Choosing N-representability conditions beyond P, Q and G: 10 electrons in 8 orbitals of thionitrous acid

Thionitrous acid (HNOS, SMILES SN=O). Bond lengths in Å: S–N 1.68; N–O 1.20. We keep 10 electrons in 8 localized RHF/6-31G* orbitals, and freeze the other 22. Filled in the mean field: 1 = σ(N–O), 2 = σ(S–N), 3 = sp(S), 4 = π(N–O), 5 = p(S). Empty: 6 = π*(N–O), 7 = σ*(S–N), 8 = σ*(N–O).

H = Σ h_pq E_pq + ½ Σ (pq|rs)(E_pq E_rs − δ_qr E_ps), where E_pq = a_p†a_q + b_p†b_q, and a and b annihilate up and down electrons. Our bounds are for this finite model, defined by these rounded integrals, with h_pq = h_qp, (pq|rs) = (qp|rs) = (rs|pq) and all others zero. Repulsion integrals under 15 were replaced by their mean field. All energies are in millihartree.
h11 = −5354, h22 = −4825, h33 = −3720, h44 = −4146, h55 = −3498, h66 = −3915, h77 = −3756, h88 = −3787, h12 = −203, h13 = 18, h17 = 78, h18 = −136, h23 = −199, h27 = 350, h28 = −114, h37 = −300, h45 = −140, h46 = −231, h56 = −200, h78 = 47
(11|11) = 929, (11|22) = 468, (11|33) = 227, (11|44) = 649, (11|55) = 261, (11|66) = 603, (11|77) = 428, (11|88) = 813, (22|22) = 714, (22|33) = 367, (22|44) = 400, (22|55) = 402, (22|66) = 470, (22|77) = 567, (22|88) = 475, (33|33) = 581, (33|44) = 215, (33|55) = 444, (33|66) = 246, (33|77) = 391, (33|88) = 226, (44|44) = 592, (44|55) = 248, (44|66) = 551, (44|77) = 364, (44|88) = 616, (55|55) = 451, (55|66) = 284, (55|77) = 387, (55|88) = 262, (66|66) = 580, (66|77) = 426, (66|88) = 605, (77|77) = 510, (77|88) = 437, (88|88) = 781
(12|12) = 18, (14|14) = 71, (16|16) = 25, (17|17) = 16, (18|18) = 199, (23|23) = 18, (25|25) = 25, (26|26) = 23, (27|27) = 143, (28|28) = 22, (35|35) = 77, (37|37) = 49, (46|46) = 172, (48|48) = 33, (56|56) = 34, (57|57) = 21, (67|67) = 19, (68|68) = 40, (78|78) = 24
(11|12) = 22, (11|13) = −15, (11|17) = 19, (11|18) = −34, (11|27) = −139, (11|28) = 36, (11|37) = 44, (11|46) = −25, (11|56) = 85, (22|12) = 23, (22|17) = −24, (22|18) = 99, (22|23) = 34, (22|27) = −95, (22|37) = 70, (22|45) = 37, (22|46) = 112, (22|56) = 29, (33|17) = −17, (33|18) = 19, (33|27) = 81, (33|37) = −17, (33|46) = 28, (33|56) = −60, (44|18) = −50, (44|27) = −99, (44|28) = 21, (44|37) = 36, (44|46) = −61, (44|56) = 77, (55|17) = −15, (55|18) = 26, (55|23) = 16, (55|27) = 51, (55|37) = 17, (55|46) = 39, (55|56) = −45, (66|18) = 22, (66|27) = −126, (66|37) = 40, (66|46) = 26, (66|56) = 76, (77|18) = 82, (77|27) = −64, (77|37) = 37, (77|45) = 24, (77|46) = 89, (88|12) = 15, (88|17) = 18, (88|18) = −23, (88|27) = −146, (88|28) = 23, (88|37) = 44, (88|46) = −17, (88|56) = 85
(12|27) = −16, (12|28) = 17, (12|78) = −16, (14|68) = 47, (16|48) = 28, (17|78) = 15, (18|27) = −53, (18|45) = 32, (18|46) = 143, (23|37) = 27, (24|26) = 17, (25|35) = 18, (25|57) = 17, (26|67) = −19, (27|46) = −50, (27|56) = −48, (28|78) = −20, (35|36) = −24, (35|57) = 18, (45|46) = 40

How cheaply can we bound the energy E of the lowest singlet to within 2? The variational 2-RDM (two-electron reduced density matrix) lower bound, or bootstrap, is a semidefinite program. Its unknowns are the one- and two-body moments (expectation values), and it minimizes ⟨H⟩ under conditions that the true state meets. The moments that it finds, the minimizer, need not be those of any state. They can be taken real, and averaged over spin rotations and the changes of orbitals' signs that leave H unchanged. We start with the sum rules ⟨N⟩ = 10, ⟨E_pq N⟩ = 10⟨E_pq⟩ and ⟨S²⟩ = 0, and with ⟨O†O⟩ ≥ 0 for every O that removes two electrons (the P condition), adds two (Q) or moves one (G). At each step we try further conditions, going on to larger ones, up to a limit, if none gains much. We shortlist them by their results, and from that list keep the cheapest that meets the target, or else the cheapest that gains at least half as much as the best.

For orbital 1, say, α1 = a1†a1, β1 = b1†b1, α1′ = 1 − α1, n1 = E11, m1 = 2 − n1, S1 is its spin, and z1, s1 and d1 project on zero, single and double occupation. A configuration lists the number of electrons in each orbital. The upper bound comes from a truncated configuration-interaction (CI) trial state, here multireference CISD (up to two electrons moved from 22222000 or 22202200), at −25612.66. Its main configurations, with their weights rounded down, are 22222000 93.0%, 22202200 3.4%, 12212101 0.91%, 20222020 0.61%, 21221110 0.43%, 02222002 0.32%. We build several such states with the help of full CI, which is affordable here, and pick one with a small error. Full CI also guides the search, by showing how much is left to gain. Numbers are computed in floating point unless they are called proved. Proved bounds are rounded outwards. Unproved energies and gains can be off by 1 in their last digit, as we round them so that they add up. Working uses the printed numbers, an expectation value given without working uses the unrounded moments, and a 0 may be a small number rounded.

Step 1. P, Q and G give −25620.71, which leaves a gap of 8.05. We show a few of the moments, rounded, in units of 10⁻⁴. We mostly pick ones that differ a lot from the trial state's, or that a test below depends on.
moment | meaning | trial state | minimizer
d8 | σ*(N–O) doubly occupied | 39 | 57
n6 | electrons in π*(N–O) | 951 | 1109
m1n7 | holes in σ(N–O) times electrons in σ*(S–N) | 13 | 177
n7n8 | electrons in σ*(S–N) times electrons in σ*(N–O) | 9 | 190
S6·S8 | spin correlation of π*(N–O) and σ*(N–O) | −37 | −66
E81² | a pair from σ(N–O) to σ*(N–O) | −1163 | −1331
E61E84 | electrons from σ(N–O) to π*(N–O) and from π(N–O) to σ*(N–O) | 208 | 63
Against the trial state, the minimizer changes the terms of H that move no electrons by +15.7. Among the others, it saves most on moving two electrons from σ(N–O) and π(N–O) to π*(N–O) and σ*(N–O) (−3.4), then a pair from σ(N–O) to σ*(N–O) (−3.3), then a pair from π(N–O) to π*(N–O) (−2.9).
With K = n6 + n7 + n8 electrons excited, ⟨K(K − 1)⟩/⟨K⟩ would be 1 for double excitations alone. It is 1.03 in the trial state and 1.52 in the minimizer, whose excitations come in larger bunches.

To find the numbered tests, we scan thousands of simple inequalities at the minimizer, and pick a few that it breaks, favouring short ones with a large estimated gain. For contrast, we sometimes add one that it meets.

(1) The spin of σ*(N–O) can't pair fully with σ(N–O) and π*(N–O) at once. They have spin j ≤ 1, and its product with a spin ½ is at least −(j + 1)/2. So S8·(S1 + S6) ≥ −s8.
⟨s8 + S1·S8 + S6·S8⟩ = 99 + (−68) + (−66) = −35, which is impossible. The trial state gives 5.5.

Erdahl's T2 condition is ⟨O†O + OO†⟩ ≥ 0 for any sum O of products of a creator followed by two annihilators. The three-body terms cancel.
(2) This tests the spins and occupations of σ(N–O), π*(N–O) and σ*(N–O) with the T2 operators u = b8†a6a8 and v = b1†a1a6, writing (u,v) for ⟨u†v + vu†⟩.
(u,u) = ⟨α6α8β8′ + α6′α8′β8⟩ = ⟨½ n8 − d8 + ⅔ S6·S8⟩ = ½(212) − 57 + ⅔(−66) = 5
(v,v) = ⟨α1β1′α6 + α1′β1α6′⟩ = ⟨½ m1 − z1 + ⅔ S1·S6⟩ = ½(207) − 54 + ⅔(37) ≈ 74
(u,v) = ⟨a1†b8†b1a8⟩ = ⟨−⅔ S1·S8⟩ = −⅔(−68) ≈ 45
For O = 3u − 2v, (O,O) = 9(5) + 4(74) − 12(45) = −199, which is impossible. The trial state gives 17.9.

T1 is like T2, but for products of three annihilators. T2′ extends T2 by letting each of its two squares add its own single annihilators, on any of the same orbitals, to O. Braces limit O to some orbitals. Three sets in braces give the orbitals for each of O's three factors. We can ask that a few orbitals have a positive reduced density matrix, with only the electron numbers and spins that the other orbitals can complete. Its higher moments are new unknowns, shared with any other condition on those orbitals.
A condition's cost is its number of Lagrange multipliers: one for an equation or inequality, and r(r + 1)/2 for each spin block with r rows, which makes 6304 for P, Q and G. Its least eigenvalue is that of its matrix at the current minimizer, in the moments' units, with a row for each distinct product of operators. Its gain is the rise in the bound when we add it and solve again. A density matrix has a row for each allowed state. Higher moments are chosen to make the least eigenvalue as large as possible, even where kept conditions share them.
To search for good orbitals for a type of condition, we estimate the gains of many choices, solve with up to three of the most promising, and list the best. Other candidates may just take the orbitals of a numbered test. In all we solve with 14 conditions, and list 9.
condition | cost | least eigenvalue | gain
(2) alone | 1 | – | 0.60
density matrix of {1,6,8} | 105 | −1.7 | 0.70
(1) for every choice of orbitals | 168 | – | 0.44
T2 on {1,6,8} | 423 | −17 | 0.64
T1 on {1,2,4,6,8} | 875 | −31 | 1.78
density matrix of {1,4,6,8} | 902 | −0.74 | 1.81
T2′ on {2,5,6,8}†{1,4}{6,8} | 1126 | −30 | 0.88
T2 on {1,2,5,8}†{6,8}{1,4,8} | 1200 | −30 | 0.91
T1 on {1,4,5}{2,6,8}{2,4,5,6} | 1347 | −36 | 1.63
We keep T1 on {1,2,4,6,8}, and the gap falls to 6.27.

Step 2. The unit is now 10⁻⁵.
moment | meaning | trial state | minimizer
m5 | holes in p(S) | 866 | 1531
z1 | σ(N–O) empty | 364 | 457
m1n8 | holes in σ(N–O) times electrons in σ*(N–O) | 2470 | 2895
n7n8 | electrons in σ*(S–N) times electrons in σ*(N–O) | 93 | 1149
E81E64 | electrons from σ(N–O) to σ*(N–O) and from π(N–O) to π*(N–O) | −17162 | −18166
⟨K(K − 1)⟩/⟨K⟩ is 1.33, against 1.03 in the trial state.

(3) W = 8 S1·S8 + 5 S1·S4 vanishes unless σ(N–O) has an unpaired electron. If only orbital 8 has one too, W ≥ −6, and if only 4 has, W ≥ −15/4. If both have, W is 13/4 in the quartet and −27/4 or ¼ in the doublets. So W ≥ −(27/4) s1.
⟨(27/4) s1 + 8 S1·S8 + 5 S1·S4⟩ = (27/4)(1074) + 8(−686) + 5(−454) = −508.5, which is impossible. The trial state gives 292. Mixing in 508.5/800.5 ≈ 64% of the trial state would repair it, so alone it can close at most that much of the gap.

(4) This tests the amplitude for moving an electron from p(S) to π*(N–O) with the T1 operators u = a1a6a8, v = a1a5a8 and w = a1a2a6.
(u,u) = ⟨α1α6α8 + α1′α6′α8′⟩ = ⟨½ m1 − ¼ m1n6 − ¼ m1n8 + ¼ n6n8 + ⅓ S1·S6 + ⅓ S1·S8 + ⅓ S6·S8⟩ = 27
(v,v) = ⟨α1α5α8 + α1′α5′α8′⟩ = ⟨½ n8 + ¼ m1m5 − ¼ m1n8 − ¼ m5n8 + ⅓ S1·S5 + ⅓ S1·S8 + ⅓ S5·S8⟩ = 170
(w,w) = ⟨α1α2α6 + α1′α2′α6′⟩ = ⟨½ n6 + ¼ m1m2 − ¼ m1n6 − ¼ m2n6 + ⅓ S1·S2 + ⅓ S1·S6 + ⅓ S2·S6⟩ = 4815
(u,v) = ⟨−a6†a5α1′ + a6†a5α8⟩ = ⟨−⅙ E65m1 + ⅙ E65n8 − ⅙ E61E15 − ⅙ E85E68⟩ = −105
(u,w) = ⟨a8†a2α1′ − a8†a2α6⟩ = ⟨⅙ E82m1 − ⅙ E82n6 + ⅙ E81E12 + ⅙ E62E86⟩ = −301
(v,w) = ⟨a5†a8†a6a2⟩ = ⟨⅙ E52E86 − ⅙ E82E56⟩ = −44
For O = 13u + 6v + w, (O,O) = 169(27) + 36(170) + 4815 + 156(−105) + 26(−301) + 12(−44) = −9236, which is impossible. The trial state gives 6625.

Doublet or quartet limits O to that spin.
We solve with 22 conditions, and list 12. From a long list like this one we also drop some at random, but never the best of all.
condition | cost | least eigenvalue | gain
(3) alone | 1 | – | 0.07
T1 on {1}{2,8}{5,6} | 46 | −46 | 0.07
density matrix of {1,4,8} | 105 | −2.9 | 0.13
T2′ on {2,5,6,8}†{1}{6,8} | 387 | −177 | 0.17
T2 on {1,2,3,8}†{1,8}{4,6} | 664 | −74 | 0.41
T1 on {2,4,5,6,8} | 875 | −225 | 0.35
density matrix of {1,2,6,8} | 902 | −1.8 | 0.60
density matrix of {1,4,6,8} | 902 | −1.5 | 0.41
quartet T2 on {1,2,4,6,7,8}†{1,4,7,8}{2,4,7,8} | 1830 | −144 | 0.67
T1 on {1,2,4,5,6,8} | 2695 | −239 | 0.87
T2 on {1,2,5,6,7,8}†{1,2}{6,7,8} | 3294 | −189 | 0.34
T1 on {1,2,5,6}{2,6,7,8}{4,6,7,8} | 3361 | −225 | 0.62
We keep the density matrix of {1,2,6,8}, and the gap falls to 5.67.

Step 3. The unit is now 10⁻⁴.
moment | meaning | trial state | minimizer
m5 | holes in p(S) | 87 | 148
m1n7 | holes in σ(N–O) times electrons in σ*(S–N) | 13 | 114
m2n7 | holes in σ(S–N) times electrons in σ*(S–N) | 342 | 441
m4n6 | holes in π(N–O) times electrons in π*(N–O) | 1591 | 1684
E81E64 | electrons from σ(N–O) to σ*(N–O) and from π(N–O) to π*(N–O) | −1716 | −1827
⟨K(K − 1)⟩/⟨K⟩ is 1.31, against 1.03 in the trial state.

(5) An odd number of electrons in σ(N–O), π(N–O), π*(N–O) and σ*(N–O) leaves a net spin. With Y = m1 + m4 − n6 − n8 + 1 and T = S1 + S4 + S6 + S8, Y + 2Tz is odd, so its square is at least 1, and averaging over rotations gives 3Y² + 4T² ≥ 3.
⟨Y²⟩ = ⟨1 + 3 m1 + 3 m4 − n6 − n8 + 2 z1 + 2 z4 + 2 d6 + 2 d8 + 2 m1m4 − 2 m1n6 − 2 m1n8 − 2 m4n6 − 2 m4n8 + 2 n6n8⟩ = 9875
⟨T²⟩ = ⟨¾ s1 + ¾ s4 + ¾ s6 + ¾ s8 + 2 S1·S4 + 2 S1·S6 + 2 S1·S8 + 2 S4·S6 + 2 S4·S8 + 2 S6·S8⟩ = 73
⟨3Y² + 4T² − 3⟩ = 3(9875) + 4(73) − 30000 = −83, which is impossible. The trial state gives 27.

(6) This tests the amplitude for moving a pair from σ(S–N) to π(N–O) with the T2 operators u = a4†a2a7, v = b6†b2a7 and w = b2†b4a7.
(u,u) = ⟨α2α4′α7 + α2′α4α7′⟩ = ⟨½ m2 − ¼ m2m4 − ¼ m2n7 + ¼ m4n7 − ⅓ S2·S4 + ⅓ S2·S7 − ⅓ S4·S7⟩ = ½(264) − ¼(87) − ¼(441) + ¼(85) − ⅓(−1) + ⅓(−60) − ⅓(2) ≈ 0.9
(v,v) = ⟨β2β6′α7 + β2′β6α7′⟩ = ⟨½ n7 + ¼ m2n6 − ¼ m2n7 − ¼ n6n7 − ⅓ S2·S6 − ⅓ S2·S7 + ⅓ S6·S7⟩ = ½(299) + ¼(159) − ¼(441) − ¼(200) − ⅓(3) − ⅓(−60) + ⅓(−2) ≈ 47
(w,w) = ⟨β2′β4α7 + β2β4′α7′⟩ = ⟨½ m4 − ¼ m2m4 + ¼ m2n7 − ¼ m4n7 − ⅓ S2·S4 + ⅓ S2·S7 − ⅓ S4·S7⟩ = ½(914) − ¼(87) + ¼(441) − ¼(85) − ⅓(−1) + ⅓(−60) − ⅓(2) ≈ 504
(u,v) = ⟨a2†b6†b2a4⟩ = ⟨−⅙ E64m2 + ⅓ E62E24⟩ = −⅙(15) + ⅓(−33) = −13.5
(u,w) = ⟨a4†b4†b2a2⟩ = ⟨½ E42²⟩ = ½(111) = 55.5
(v,w) = 0
For O = 10u + 2v − w, (O,O) = 100(0.9) + 4(47) + 504 + 40(−13.5) − 20(55.5) − 4(0) = −868, which is impossible. The trial state gives 564.

We solve with 13 conditions, and list 9.
condition | cost | least eigenvalue | gain
(6) with any coefficients | 6 | −8.2 | 0.04
density matrix of {2,4,5,6} | 902 | −0.40 | 0.42
density matrix of {1,4,6,8} | 902 | −0.11 | 0.40
T2 on {2,4,6,7} | 2380 | −21 | 0.20
T1 on {2,3,4,5,6,7} | 2695 | −24 | 0.46
T2′ on {2,4,6,7} | 2928 | −23 | 0.21
T2′ on {2,4,6,7}†{2,7}{2,4,5,6,7} | 3181 | −24 | 0.27
T1 on {1,2,4,5,6,7,8} | 6958 | −29 | 1.28
quartet T2 on {1,2,4,5,6,7,8}†{1,4,6,7}{2,4,5,6,7,8} | 8001 | −25 | 1.45
We keep T1 on {1,2,4,5,6,7,8}, and the gap falls to 4.39.

Step 4.
moment | meaning | trial state | minimizer
m5 | holes in p(S) | 87 | 129
n6 | electrons in π*(N–O) | 951 | 1027
n7 | electrons in σ*(S–N) | 237 | 284
E72E65 | electrons from σ(S–N) to σ*(S–N) and from p(S) to π*(N–O) | 1283 | 1448
E81E64 | electrons from σ(N–O) to σ*(N–O) and from π(N–O) to π*(N–O) | −1716 | −1820
Against the trial state, the minimizer changes the terms of H that move no electrons by +10.8. Among the others, it saves most on moving two electrons from σ(N–O) and π(N–O) to π*(N–O) and σ*(N–O) (−3.0), then two electrons from σ(S–N) and p(S) to π*(N–O) and σ*(S–N) (−1.6), then a pair from σ(S–N) to σ*(S–N) (−1.4).
⟨K(K − 1)⟩/⟨K⟩ is 1.20, against 1.03 in the trial state.

(7) X = m3 + m4 + m5 − n6, or 6 less the electrons in sp(S), π(N–O), p(S) and π*(N–O), takes integer values, so X² ≥ X.
⟨X⟩ = ⟨m3 + m4 + m5 − n6⟩ = 42
⟨X²⟩ = ⟨m3 + m4 + m5 + n6 + 2 z3 + 2 z4 + 2 z5 + 2 d6 + 2 m3m4 + 2 m3m5 − 2 m3n6 + 2 m4m5 − 2 m4n6 − 2 m5n6⟩ = 50
⟨½X(X − 1)⟩ = ½(50) − ½(42) = 4, so it holds. The trial state gives 20.5.

We solve with 13 conditions, and list 11.
condition | cost | least eigenvalue | gain
density matrices of {1,2,3,7} and {4,5,6,8} | 1804 | −0.15 | 0.30
T2′ on {1,2,3,4,5,6,7}†{2,7}{3,7} | 2247 | −2.4 | 0.04
T1 on {1,2,3,5,6,7,8} | 6958 | −9.7 | 0.21
quartet T2 on {1,2,4,5,6,7,8}†{1,4,6,7}{2,4,5,6,7,8} | 8001 | −6.8 | 0.42
T2 on {2,3,4,5,6,7}†{5,7}{2,3,6,7,8} | 8040 | −10 | 0.14
T2′ on {1,4,5,6,8} | 10455 | −11 | 0.19
quartet T2 on {1,2,3,4,5,6,7,8}†{1,4,5,6,7,8}{2,4,5,6,7,8} | 14196 | −8.7 | 0.61
all of T1 | 15792 | −13 | 0.38
T2 on {1,2,3,4,5,6,7}†{2,4,5,6,7}{2,4,5,6,7} | 17885 | −13 | 0.24
quartet T2 | 25200 | −11 | 0.76
T2 on {1,2,4,5,6,7,8}†{1,2,4,5,6}{2,4,6,7,8} | 50239 | −18 | 0.98
We keep quartet T2 on {1,2,3,4,5,6,7,8}†{1,4,5,6,7,8}{2,4,5,6,7,8}, and the gap falls to 3.78.

Step 5.
moment | meaning | trial state | minimizer
m5 | holes in p(S) | 87 | 125
n6 | electrons in π*(N–O) | 951 | 1019
n7 | electrons in σ*(S–N) | 237 | 282
E72² | a pair from σ(S–N) to σ*(S–N) | −1585 | −1688
E81E64 | electrons from σ(N–O) to σ*(N–O) and from π(N–O) to π*(N–O) | −1716 | −1814

We solve with 5 conditions, and list 4.
condition | cost | least eigenvalue | gain
density matrix of {1,2,3,7} | 902 | −0.08 | 0.08
density matrices of {1,2,3,7} and {2,3,5,7} | 1804 | −0.08 | 0.12
T2 on {1,2,4,5,6,7,8}†{1,2,4,5,6}{2,4,6,7,8} | 50239 | −12 | 0.44
T2 on {2,3,4,5,6,7}†{2,3,4,5,6,7,8}{2,3,4,5,6,7,8} | 51366 | −6.4 | 0.18
We keep T2 on {1,2,4,5,6,7,8}†{1,2,4,5,6}{2,4,6,7,8}, and the gap falls to 3.34.

Step 6.
moment | meaning | trial state | minimizer
m5 | holes in p(S) | 87 | 121
n7 | electrons in σ*(S–N) | 237 | 279
n7n8 | electrons in σ*(S–N) times electrons in σ*(N–O) | 9 | 56
E72² | a pair from σ(S–N) to σ*(S–N) | −1585 | −1683
E81E64 | electrons from σ(N–O) to σ*(N–O) and from π(N–O) to π*(N–O) | −1716 | −1803

condition | cost | least eigenvalue | gain
T2 on {1,2,3,4,5,7}†{2,3,7}{2,4,5,6,7} | 14874 | −3.7 | 0.04
quartet T2 | 25200 | −4.2 | 0.12
T2′ on {1,2,3,4,5,6,7,8}†{4,6,7,8}{1,2,4,6,7,8} | 43456 | −8.7 | 0.93
T2 on {2,3,4,5,6,7}†{2,3,4,5,6,7,8}{2,3,4,5,6,7,8} | 51366 | −6.4 | 0.14
We keep T2′ on {1,2,3,4,5,6,7,8}†{4,6,7,8}{1,2,4,6,7,8}, and the gap falls to 2.41.

Step 7.
moment | meaning | trial state | minimizer
m5 | holes in p(S) | 87 | 118
n6 | electrons in π*(N–O) | 951 | 1001
n7 | electrons in σ*(S–N) | 237 | 270
E72E65 | electrons from σ(S–N) to σ*(S–N) and from p(S) to π*(N–O) | 1283 | 1421
E81E64 | electrons from σ(N–O) to σ*(N–O) and from π(N–O) to π*(N–O) | −1716 | −1769
Against the trial state, the minimizer changes the terms of H that move no electrons by +6.60. Among the others, it saves most on moving two electrons from σ(N–O) and π(N–O) to π*(N–O) and σ*(N–O) (−1.51), then two electrons from σ(S–N) and p(S) to π*(N–O) and σ*(S–N) (−1.32), then a pair from σ(S–N) to σ*(S–N) (−1.11).

condition | cost | least eigenvalue | gain
density matrices of {2,3,5,7} and {2,3,6,7} | 1804 | −0.06 | 0.04
all of T1 | 15792 | −3.3 | 0.05
quartet T2 | 25200 | −1.3 | 0.03
T2 on {2,3,4,5,6,7}†{2,3,4,5,6,7,8}{2,3,4,5,6,7,8} | 51366 | −2.6 | 0.04
We keep the density matrices of {2,3,5,7} and {2,3,6,7}, and the gap falls to 2.37.

In one more step we solve with 3 conditions, but the one that we would keep narrows the gap by under 1%. We stop without it.

These seven additions cost 118430, and fall short of the target. Leaving out each addition in turn would lose 0.00, 0.00, 0.03, 0.01, 0.07, 0.82 and 0.04. For comparison, P, Q and G would leave 4.26 with all of T1 at a cost of 15792, or 1.78 with all of T2′ at a cost of 164856.

For the conditions that we kept, the Lagrange multipliers write H as a constant plus terms with nonnegative expectation values (a sum-of-squares certificate, too long to print). Rounding them and the trial state, checking in exact arithmetic and rounding the result outwards proves −25615.03 ≤ E ≤ −25612.65.
Evaluating the certificate in the trial state shows where the remaining gap is, rounded so as to add up: 0.04 in P, 0.18 in Q, 0.72 in G, 0.02 in the density matrix of {1,2,6,8}, 0.08 in T1 on {1,2,4,5,6,7,8}, 0.03 in quartet T2 on {1,2,3,4,5,6,7,8}†{1,4,5,6,7,8}{2,4,5,6,7,8}, 0.09 in T2 on {1,2,4,5,6,7,8}†{1,2,4,5,6}{2,4,6,7,8}, 1.16 in T2′ on {1,2,3,4,5,6,7,8}†{4,6,7,8}{1,2,4,6,7,8} and 0.05 in the density matrices of {2,3,5,7} and {2,3,6,7}. The other condition has under 0.01. Full CI gives −25614.15, so 1.49 of the gap is the trial state's own error.